Twelve impenetrable particles of unequal masses

Point particles of masses 3, 1, 4, 1, 4, 3, 4, 4, 1, 4, 3 and 3 keep that order in a hard box of length 1. H = −Σ(1/mᵢ)∂ᵢ², and ψ vanishes at every contact, so this is a billiard in a 12-simplex. Bound its ground energy E, in units of π².

Bounds are rounded outwards (lower ones down, upper ones up). Percentages come from the printed bounds.

Equal masses m are free fermions with E = 650/m, and adding mass lowers E, so 325/2 ≤ E ≤ 650.

Let s₀, …, s₁₂ be the gaps. Their product φ is positive, and its local energy Hφ/φ, whose minimum is a lower bound (Barta), is 2/(3s₀s₁) + 2/(s₁s₂) + 1/(2s₂s₃) + 2/(s₃s₄) + 1/(2s₄s₅) + 2/(3s₅s₆) + 1/(2s₆s₇) + 1/(2s₇s₈) + 2/(s₈s₉) + 1/(2s₉s₁₀) + 2/(3s₁₀s₁₁) + 2/(3s₁₁s₁₂). Apply AM–GM with the weights (5, 7, 2, 8, 3, 5, 4, 3, 8, 3, 4, 5)/57. The resulting monomial is least at s = (5, 12, 9, 10, 11, 8, 9, 7, 11, 11, 7, 9, 5)/114, so π²E ≥ 8×57³/(5¹⁰·7²¹·8²⁶·9²⁷·10¹⁰·11³³·12²⁵·15¹⁵·16⁴)^(1/57), or E ≥ 170.9.

Dropping the kinetic energy of every (k + 1)-th particle turns it into a wall that may stand anywhere. A block between walls costs e/length², and by Hölder the blocks together cost at least (Σ∛e)³. Unequal blocks are triangles and tetrahedra, certified by finite elements. Their e and all cube roots are rounded down.

k | frozen particles | blocks' masses and e | cost
1 | 1, 3, 5, 7, 9, 11 | (1) 1; (1) 1; (3) 1/3; (4) 1/4; (4) 1/4; (3) 1/3 | (1 + 1 + 0.693 + 0.629 + 0.629 + 0.693)³ ≥ 100.1
1 | 2, 4, 6, 8, 10, 12 | (3) 1/3; (4) 1/4; (4) 1/4; (4) 1/4; (1) 1; (3) 1/3 | (0.693 + 0.629 + 0.629 + 0.629 + 1 + 0.693)³ ≥ 78.01
2 | 1, 4, 7, 10 | (1, 4) 2.812; (4, 3) 1.450; (4, 1) 2.812; (3, 3) 5/3 | (1.411 + 1.131 + 1.411 + 1.185)³ ≥ 135.6
2 | 2, 5, 8, 11 | (3) 1/3; (4, 1) 2.812; (3, 4) 1.450; (1, 4) 2.812; (3) 1/3 | (0.693 + 1.411 + 1.131 + 1.411 + 0.693)³ ≥ 152.1
2 | 3, 6, 9, 12 | (3, 1) 3.111; (1, 4) 2.812; (4, 4) 5/4; (4, 3) 1.450 | (1.459 + 1.411 + 1.077 + 1.131)³ ≥ 130.9
3 | 1, 5, 9 | (1, 4, 1) 10.34; (3, 4, 4) 3.888; (4, 3, 3) 4.237 | (2.178 + 1.572 + 1.618)³ ≥ 154.6
3 | 2, 6, 10 | (3) 1/3; (4, 1, 4) 6.027; (4, 4, 1) 6.327; (3, 3) 5/3 | (0.693 + 1.819 + 1.849 + 1.185)³ ≥ 170.5
3 | 3, 7, 11 | (3, 1) 3.111; (1, 4, 3) 6.896; (4, 1, 4) 6.027; (3) 1/3 | (1.459 + 1.903 + 1.819 + 0.693)³ ≥ 202.6
3 | 4, 8, 12 | (3, 1, 4) 6.515; (4, 3, 4) 3.835; (1, 4, 3) 6.896 | (1.867 + 1.565 + 1.903)³ ≥ 151.8

Each particle moves in k of its k + 1 rows, so E ≥ 100.1 + 78.01 ≥ 178.1, E ≥ (135.6 + 152.1 + 130.9)/2 ≥ 209.3 and E ≥ (154.6 + 170.5 + 202.6 + 151.8)/3 ≥ 226.5. From above, try Πsᵃ, with a power a for each gap.

gap | adjacent Σ1/m | a | Σ(1/m)/(2a − 1) | mean s
s₀ | 1/3 | 5/4 | 2/9 | 3.5/52 = 0.067
s₁ | 1/3 + 1 = 4/3 | 7/4 | 8/15 | 4.5/52 = 0.087
s₂ | 1 + 1/4 = 5/4 | 7/4 | 1/2 | 4.5/52 = 0.087
s₃ | 1/4 + 1 = 5/4 | 7/4 | 1/2 | 4.5/52 = 0.087
s₄ | 1 + 1/4 = 5/4 | 7/4 | 1/2 | 4.5/52 = 0.087
s₅ | 1/4 + 1/3 = 7/12 | 5/4 | 7/18 | 3.5/52 = 0.067
s₆ | 1/3 + 1/4 = 7/12 | 5/4 | 7/18 | 3.5/52 = 0.067
s₇ | 1/4 + 1/4 = 1/2 | 5/4 | 1/3 | 3.5/52 = 0.067
s₈ | 1/4 + 1 = 5/4 | 7/4 | 1/2 | 4.5/52 = 0.087
s₉ | 1 + 1/4 = 5/4 | 7/4 | 1/2 | 4.5/52 = 0.087
s₁₀ | 1/4 + 1/3 = 7/12 | 5/4 | 7/18 | 3.5/52 = 0.067
s₁₁ | 1/3 + 1/3 = 2/3 | 3/2 | 1/3 | 4/52 = 0.077
s₁₂ | 1/3 | 5/4 | 2/9 | 3.5/52 = 0.067

With Σ(2a + 1) = 52 and the fourth column's sum, Dirichlet's integral gives π²E ≤ 51×50×(239/45)/4. A polynomial factor improves on it:

degree | terms | E ≤ | excess over 226.5 | time
0 | 1 | 343.1 | 51% | 8 ms
1 | 13 | 337.8 | 49% | 10 ms
2 | 91 | 311.9 | 38% | 30 ms
3 | 455 | 304.4 | 34% | 0.9 s

So 226.5 ≤ E ≤ 304.4, where the lower bound is that of k = 3. The last trial state has the mean gaps (0.059, 0.091, 0.089, 0.089, 0.089, 0.070, 0.069, 0.066, 0.089, 0.089, 0.069, 0.073, 0.058).